Three-index conditions on a few orbitals: singlet NiH₂ with Ni–H at 1.7 Å, (10e, 7o)

The model geometry, chosen for the singlet, is C2v, with these bond lengths in Å: each Ni–H 1.42. Angle: H1–Ni–H2 84°. From there Ni–H1 and Ni–H2 are set to 1.7 Å, the pieces moving rigidly. H is the Coulomb Hamiltonian of 10 electrons in the 7 natural orbitals of a ¹A₁ CASSCF/cc-pVDZ solution, with 10 inner orbitals (6 a₁, 2 b₁, 2 b₂) kept full. This finite model is defined by its integrals in double precision, and its lower bounds say nothing about the continuum.

Orbitals (C2v labels; main atomic weights):
1 (b₁), 2 (a₂): Ni 3d
3 (a₁): σ(Ni–H); H 1s 61%, Ni 4s 27%
4 (a₁): σ(Ni–H); Ni 3d 83%, H 1s 17%
5 (b₂): σ(Ni–H); H 1s 51%, Ni 3d 47%
6 (b₂): σ*(Ni–H); Ni 3d 52%, H 1s 47%
7 (a₁): σ*(Ni–H); Ni 4s 58%, H 1s 18%, non-valence 19%

The determinant Φ with occupations |2222200⟩ lies at −1507.8072 hartree. E is H's lowest singlet eigenvalue, in millihartree (mEh) from there, and −E will be called the correlation energy. On which orbitals must T1 and T2′ be imposed to mend the DQG lower bound?

Energy bounds are rounded outwards (lower ones down, upper ones up). The gaps and percentages that follow come from the printed numbers.

⟨H⟩ is linear in the one- and two-electron density matrices (the moments), so its minimum under conditions that every state obeys is a lower bound, here certified in interval arithmetic. The minimizing moments are called the optimum. With annihilators a, occupations n = a†a and their total N, ⟨B†B⟩ ≥ 0 for any linear combination B of monomials aa (D), a†a† (Q) or a†a (G). For aaa (T1) or a†aa (T2), the three-electron terms cancel in ⟨B†B + BB†⟩ ≥ 0. T2′ is ⟨B†B + CC†⟩ ≥ 0, where C is of type a†aa and B adds single annihilators to it. The moments are spin-invariant, and obey the sum rules ⟨X(N − 10)⟩ = ⟨XS_z⟩ = 0 for X = 1 or a†a.

Full CI (59 ¹A₁ functions) gives a state Ψ with the leading weights |2222200⟩ 0.857, |2222020⟩ 0.080, |2221111⟩ 0.032, |2220202⟩ 0.0063, |2212111⟩ 0.0047, |2220220⟩ 0.0038 and occupations 1.995, 1.994, 1.987, 1.936, 1.791, 0.229, 0.068. Ψ proves E ≤ −127.252 and is numerically exact, so a lower bound's gap to that is its own slack. DQG gives E ≥ −139.19 in 0.1 s, a gap of 11.938 mEh, or 9.4% of the correlation energy.

Restricted to k orbitals, T1 and T2′ are matrices with one row for each operator, or k(2k² − k + 1) spin-adapted rows. The DQG optimum, with (uncertified) occupations 1.994, 1.994, 1.973, 1.916, 1.769, 0.262, 0.092, violates them by over 10⁻⁵ on 5 of the 21 pairs, 24 of the 35 triples and 34 of the 35 quadruples of orbitals. An eigenvalue is the least value of a condition's mean square over B with coefficients of norm 1. Each line below adds the conditions on one of the most violated sets to DQG, or on all sets of a size at once, as separate matrices.
orbitals | rows | lowest eigenvalue | E ≥ | DQG gap closed
{5,7} | 14 | −0.0047 | −139.13 | 0.5%
{4,6} | 14 | −0.0019 | −139.19 | 0%
{5,6,7} | 48 | −0.011 | −138.88 | 2.6%
{4,5,6} | 48 | −0.0084 | −138.89 | 2.5%
{3,4,7} | 48 | −0.0063 | −138.57 | 5.2%
{4,5,6,7} | 116 | −0.023 | −136.46 | 23%
{3,5,6,7} | 116 | −0.017 | −137.79 | 12%
{3,4,5,6} | 116 | −0.014 | −137.43 | 15%
{2,5,6,7} | 116 | −0.011 | −138.87 | 2.7%
all pairs | 294 | – | −139.13 | 0.5%
all triples | 1680 | – | −138.00 | 10%
all quadruples | 4060 | – | −134.42 | 40%

Now grow the best of those quadruples, 4, 5 [σ(Ni–H)] and 6, 7 [σ*(Ni–H)], by adding each time the orbital that exposes the lowest eigenvalue. The DQG optimum violates T1 on the set. Take B₁ = a₇↑a₆↓a₆↑, B₂ = a₇↑a₅↓a₅↑ and B₃ = a₇↑a₆↑a₅↓ (braces are anticommutators).
rounded mean of | Ψ | DQG
{B₁†, B₁} = n₆↑n₆↓n₇↑ + (1−n₆↑)(1−n₆↓)(1−n₇↑) = 1 − n₆↑ − n₆↓ − n₇↑ + n₆↑n₆↓ + n₆↑n₇↑ + n₆↓n₇↑ | 0.8617 | 0.8577
{B₂†, B₂} = n₅↑n₅↓n₇↑ + (1−n₅↑)(1−n₅↓)(1−n₇↑) | 0.0899 | 0.1037
{B₃†, B₃} = n₅↓n₆↑n₇↑ + (1−n₅↓)(1−n₆↑)(1−n₇↑) | 0.0069 | 0.0054
{B₁†, B₂} = [n₇↑ + (1−n₇↑)]a†₆↑a†₆↓a₅↓a₅↑ = a†₆↑a†₆↓a₅↓a₅↑ | −0.2671 | −0.2822
{B₁†, B₃} = −[n₆↑n₇↑ − (1−n₆↑)(1−n₇↑)]a†₆↓a₅↓ = (1 − n₆↑ − n₇↑)a†₆↓a₅↓ | −0.0070 | −0.0145
{B₂†, B₃} = −[n₅↓n₇↑ − (1−n₅↓)(1−n₇↑)]a†₅↑a₆↑ = (1 − n₅↓ − n₇↑)a†₅↑a₆↑ | 0.0046 | 0.0153
For B = B₁ + 3B₂ − 4B₃, the last column gives ⟨B†B + BB†⟩ = 0.8577 + 9×0.1037 + 16×0.0054 − 6×0.2822 + 8×0.0145 − 24×0.0153 = −0.0670, against 0.1242 in Ψ.
The DQG optimum violates T2′ on the set. Take B₁ = a†₇↓a₇↑a₄↑ and B₂ = a†₅↓a₅↑a₄↑.
rounded mean of | Ψ | DQG
{B₁†, B₁} = n₄↑n₇↑(1−n₇↓) + (1−n₄↑)(1−n₇↑)n₇↓ = n₇↓ + n₄↑n₇↑ − n₄↑n₇↓ − n₇↑n₇↓ | 0.0089 | 0.0042
{B₂†, B₂} = n₄↑n₅↑(1−n₅↓) + (1−n₄↑)(1−n₅↑)n₅↓ | 0.0073 | 0.0031
{B₁†, B₂} = [n₄↑ + (1−n₄↑)]a†₅↓a†₇↑a₇↓a₅↑ = a†₅↓a†₇↑a₇↓a₅↑ | 0.0031 | 0.0072
In the last column the cross term's size exceeds the Cauchy–Schwarz limit √(0.0042×0.0031) = 0.0036. For B = B₁ − B₂, ⟨B†B + BB†⟩ = 0.0042 + 0.0031 − 2×0.0072 = −0.0071, against 0.0100 in Ψ. With 116 rows on {4,5,6,7} (0.2 s), E ≥ −136.46: 23% of the DQG gap is closed.

Adding orbital 1, 2 or 3 would expose an eigenvalue of −0.0023, −0.0024 or −0.016, so 3 [σ(Ni–H)] is next. The previous optimum violates T1 on the enlarged set. Take B₁ = a₆↑a₄↑a₃↓, B₂ = a₆↓a₄↑a₃↑, B₃ = a₇↓a₅↑a₄↑ and B₄ = a₇↑a₅↓a₄↑.
rounded mean of | Ψ | optimum
{B₁†, B₁} = n₃↓n₄↑n₆↑ + (1−n₃↓)(1−n₄↑)(1−n₆↑) = 1 − n₃↓ − n₄↑ − n₆↑ + n₃↓n₄↑ + n₃↓n₆↑ + n₄↑n₆↑ | 0.0991 | 0.1075
{B₂†, B₂} = n₃↑n₄↑n₆↓ + (1−n₃↑)(1−n₄↑)(1−n₆↓) | 0.0934 | 0.1057
{B₃†, B₃} = n₄↑n₅↑n₇↓ + (1−n₄↑)(1−n₅↑)(1−n₇↓) | 0.0097 | 0.0116
{B₄†, B₄} = n₄↑n₅↓n₇↑ + (1−n₄↑)(1−n₅↓)(1−n₇↑) | 0.0111 | 0.0103
{B₁†, B₂} = [n₄↑ + (1−n₄↑)]a†₃↓a†₆↑a₆↓a₃↑ = a†₃↓a†₆↑a₆↓a₃↑ | −0.0020 | −0.0056
{B₁†, B₃} = −[n₄↑ + (1−n₄↑)]a†₃↓a†₆↑a₇↓a₅↑ = −a†₃↓a†₆↑a₇↓a₅↑ | −0.0094 | −0.0161
{B₁†, B₄} = −[n₄↑ + (1−n₄↑)]a†₃↓a†₆↑a₇↑a₅↓ = −a†₃↓a†₆↑a₇↑a₅↓ | 0.0117 | 0.0165
{B₂†, B₃} = −[n₄↑ + (1−n₄↑)]a†₃↑a†₆↓a₇↓a₅↑ = −a†₃↑a†₆↓a₇↓a₅↑ | 0.0117 | 0.0165
{B₂†, B₄} = −[n₄↑ + (1−n₄↑)]a†₃↑a†₆↓a₇↑a₅↓ = −a†₃↑a†₆↓a₇↑a₅↓ | −0.0094 | −0.0161
{B₃†, B₄} = [n₄↑ + (1−n₄↑)]a†₅↑a†₇↓a₇↑a₅↓ = a†₅↑a†₇↓a₇↑a₅↓ | 0.0031 | 0.0050
For B = B₁ − B₂ + 3B₃ − 3B₄, the last column gives ⟨B†B + BB†⟩ = 0.1075 + 0.1057 + 9×0.0116 + 9×0.0103 + 2×0.0056 − 6×0.0161 − 6×0.0165 − 6×0.0165 − 6×0.0161 − 18×0.0050 = −0.0597, against 0.0747 in Ψ.
The previous optimum violates T2′ on the enlarged set. Take B₁ = a†₄↓a₇↑a₆↑, B₂ = a†₅↓a₄↑a₃↑ and B₃ = a†₆↓a₇↑a₄↑, with {B₁†, B₂} = 0.
rounded mean of | Ψ | optimum
{B₁†, B₁} = (1−n₄↓)n₆↑n₇↑ + n₄↓(1−n₆↑)(1−n₇↑) = n₄↓ − n₄↓n₆↑ − n₄↓n₇↑ + n₆↑n₇↑ | 0.8618 | 0.8494
{B₂†, B₂} = n₃↑n₄↑(1−n₅↓) + (1−n₃↑)(1−n₄↑)n₅↓ | 0.0844 | 0.0902
{B₃†, B₃} = n₄↑(1−n₆↓)n₇↑ + (1−n₄↑)n₆↓(1−n₇↑) | 0.0076 | 0.0030
{B₁†, B₃} = −[n₇↑ + (1−n₇↑)]a†₆↑a†₆↓a₄↓a₄↑ = −a†₆↑a†₆↓a₄↓a₄↑ | 0.0588 | 0.0466
{B₂†, B₃} = −[n₄↑ + (1−n₄↑)]a†₃↑a†₆↓a₇↑a₅↓ = −a†₃↑a†₆↓a₇↑a₅↓ | −0.0094 | −0.0161
For B = B₁ − 2B₂ − 12B₃, the last column gives ⟨B†B + BB†⟩ = 0.8494 + 4×0.0902 + 144×0.0030 − 24×0.0466 − 48×0.0161 = −0.2490, against 0.4314 in Ψ. With 230 rows on {3,4,5,6,7} (0.3 s), E ≥ −130.08: 76% of the DQG gap is closed.

Adding orbital 1 or 2 would expose an eigenvalue of −0.0024 or −0.0027, so 2 [Ni 3d] is next. With 402 rows on {2,3,4,5,6,7} (0.5 s), E ≥ −129.42: 82% of the DQG gap is closed.

Orbital 1 [Ni 3d] comes last. The previous optimum violates T2′ on the enlarged set. Take B₁ = a†₆↓a₂↑a₁↑, B₂ = a†₂↓a₆↑a₁↑ and B₃ = a†₂↓a₇↑a₂↑.
rounded mean of | Ψ | optimum
{B₁†, B₁} = n₁↑n₂↑(1−n₆↓) + (1−n₁↑)(1−n₂↑)n₆↓ = n₆↓ + n₁↑n₂↑ − n₁↑n₆↓ − n₂↑n₆↓ | 0.88533 | 0.87680
{B₂†, B₂} = n₁↑(1−n₂↓)n₆↑ + (1−n₁↑)n₂↓(1−n₆↑) | 0.00280 | 0.00419
{B₃†, B₃} = n₂↑(1−n₂↓)n₇↑ + (1−n₂↑)n₂↓(1−n₇↑) | 0.00002 | 0.00023
{B₁†, B₂} = −[n₁↑ + (1−n₁↑)]a†₂↑a†₂↓a₆↓a₆↑ = −a†₂↑a†₂↓a₆↓a₆↑ | 0.04639 | 0.05128
{B₁†, B₃} = −[n₂↑ + (1−n₂↑)]a†₁↑a†₂↓a₇↑a₆↓ = −a†₁↑a†₂↓a₇↑a₆↓ | −0.00237 | −0.00689
{B₂†, B₃} = [(1−n₂↓) + n₂↓]a†₁↑a†₆↑a₇↑a₂↑ = a†₁↑a†₆↑a₇↑a₂↑ | −0.00015 | 0.00019
For B = B₁ − 11B₂ + 24B₃, the last column gives ⟨B†B + BB†⟩ = 0.87680 + 121×0.00419 + 576×0.00023 − 22×0.05128 − 48×0.00689 − 528×0.00019 = −0.04293, against 0.18051 in Ψ. With 644 rows on {1,2,3,4,5,6,7} (0.7 s), E ≥ −128.317: 91% of the DQG gap is closed, and 1.065 mEh (0.84% of the correlation energy) is left.

Leaving one orbital out loses part of the full gain, from DQG to T1 and T2′ on all orbitals:
orbital | occupation in Ψ | E ≥ | share of the full gain lost
1 [Ni 3d] | 1.995 | −129.42 | 10%
2 [Ni 3d] | 1.994 | −129.41 | 10%
3 [σ(Ni–H)] | 1.987 | −135.72 | 68%
4 [σ(Ni–H)] | 1.936 | −137.66 | 86%
5 [σ(Ni–H)] | 1.791 | −137.41 | 84%
6 [σ*(Ni–H)] | 0.229 | −137.48 | 84%
7 [σ*(Ni–H)] | 0.068 | −136.76 | 78%

So 5 of the 7 orbitals, with 36% of the rows, bring 84% of what all 7 gain.